Rydberg blockade on a 23-site patch of the kagome lattice, at detuning Δ = 1.5

23 atoms sit on a triangular grid of spacing 1 (dots are empty):
 .   1   2   3   4   5   .
   .   6   .   7   .   8
 9  10  11  12  13  14   .
   .   .  15   .  16   .
 .  17  18  19  20  21  22
   .   .   .  23   .   .
A radius of 2.3 blockades 101 pairs. No such pair may be doubly excited. In units of half the Rabi frequency, H = −Σ σˣᵢ − Δk on the allowed configurations, where k counts excited atoms and Δ = 1.5. Bound the lowest energy E₀.

Bounds, including those on Hψ/ψ, ⟨k⟩ and the cliques' levels, are rounded outwards (lower ones down, upper ones up). Widths come from the printed bounds.

Keeping the blockade only inside the cliques {1,2,3,6}, {4,5,7,8,13,14}, {9,17}, {10,11,12,15,18}, {16,19,20,21,23}, {22} enlarges the space, which can only lower the energy. Each clique is then a superatom whose drive grows as √size, with lowest level −(1.5 + √(2.25 + 4×6))/2 > −3.312, −(1.5 + √(2.25 + 4×5))/2 > −3.109, −(1.5 + √(2.25 + 4×4))/2 > −2.887, −(1.5 + √(2.25 + 4×2))/2 > −2.351 and −(1.5 + √(2.25 + 4×1))/2 = −2, so E₀ ≥ −3.312 − 2×3.109 − 2.887 − 2.351 − 2 = −16.768.

Off-diagonal elements are ≤ 0, so E₀ ≥ min Hψ/ψ for any ψ > 0 (Barta). The N(k) configurations with k excitations leave at most F(k) atoms free to be excited. Take ψ = 0.74ᵏ. Then Hψ/ψ (last column) is lowest for an excited set that leaves the most free:
k | N | such a set | its free atoms | F | −k/0.74 − 1.5k − 0.74F ≥
0 | 1 | {} | {1…23} | 23 | −17.02
1 | 23 | {22} | {1…13,15,17,18,19,23} | 18 | −16.18
2 | 152 | {22,23} | {1…13,17} | 14 | −16.07
3 | 346 | {17,22,23} | {1…8,12,13} | 10 | −15.96
4 | 249 | {1,17,22,23} | {4,5,7,8,12,13} | 6 | −15.85
5 | 49 | {1,12,17,22,23} | {5,8} | 2 | −15.74
6 | 2 | {1,5,12,17,22,23} | {} | 0 | −17.11
So this ψ gives E₀ ≥ −17.11. From above, ψ = 0.75ᵏ weights the rows by N×0.5625ᵏ ≈ 1, 12.9, 48.1, 61.6, 24.9, 2.76, 0.0634. The unrounded weights give ⟨k⟩ ≥ 2.693, so E₀ ≤ −(1.5 + 2/0.75)⟨k⟩ ≤ −11.22.

Now let ψ be any function of k. Barta gives E₀ ≥ −15.95 if every ratio r(k) = ψ(k+1)/ψ(k) has F(k)r(k) ≤ 15.95 − 1.5k − k/r(k−1). Rounding each down:
  r(0) = 15.95/23 → 0.693
  r(1) = (15.95 − 1.5 − 1/0.693)/18 → 0.722
  r(2) = (15.95 − 3 − 2/0.722)/14 → 0.727
  r(3) = (15.95 − 4.5 − 3/0.727)/10 → 0.732
  r(4) = (15.95 − 6 − 4/0.732)/6 → 0.747
  r(5) = (15.95 − 7.5 − 5/0.747)/2 → 0.878
and finally 15.95 − 9 − 6/0.878 ≈ 0.12 ≥ 0. This is a tridiagonal eigenproblem with squared off-diagonals (k+1)F(k) = 23, 36, 42, 40, 30, 12. Rayleigh's upper bound replaces F(k) by its mean (k+1)N(k+1)/N(k), giving 23, 2²×152/23 ≈ 26.4, 3²×346/152 ≈ 20.5, 4²×249/346 ≈ 11.5, 5²×49/249 ≈ 4.92, 6²×2/49 ≈ 1.47.

Barta's and Rayleigh's bounds, each optimized separately, with parameters counted after symmetry and widths relative to the 3.6132 that driving provably gains below −9:
  ψ(k), from the two tridiagonal eigenvalues (6 parameters): [−15.9408, −11.4325], 125%
  a factor per excited atom (23 parameters, 0.1 s): [−14.8819, −12.5534], 64%
  × a function of k (28 parameters, 0.1 s): [−13.8431, −12.5685], 35%
  × a factor per free atom (50 parameters, 0.5 s): [−12.9189, −12.6036], 8.7%
  eigenvector (all 822 configurations): [−12.6133, −12.6132]

Elsewhere ψ(k) gives [−4.65, −4.08] at Δ = −4, [−11.02, −8.11] at Δ = 0, [−17.93, −13.23] at Δ = 2 and [−120.61, −120.07] at Δ = 20. For large Δ the ends approach −6Δ − 12/Δ and −6Δ − 1.47/Δ.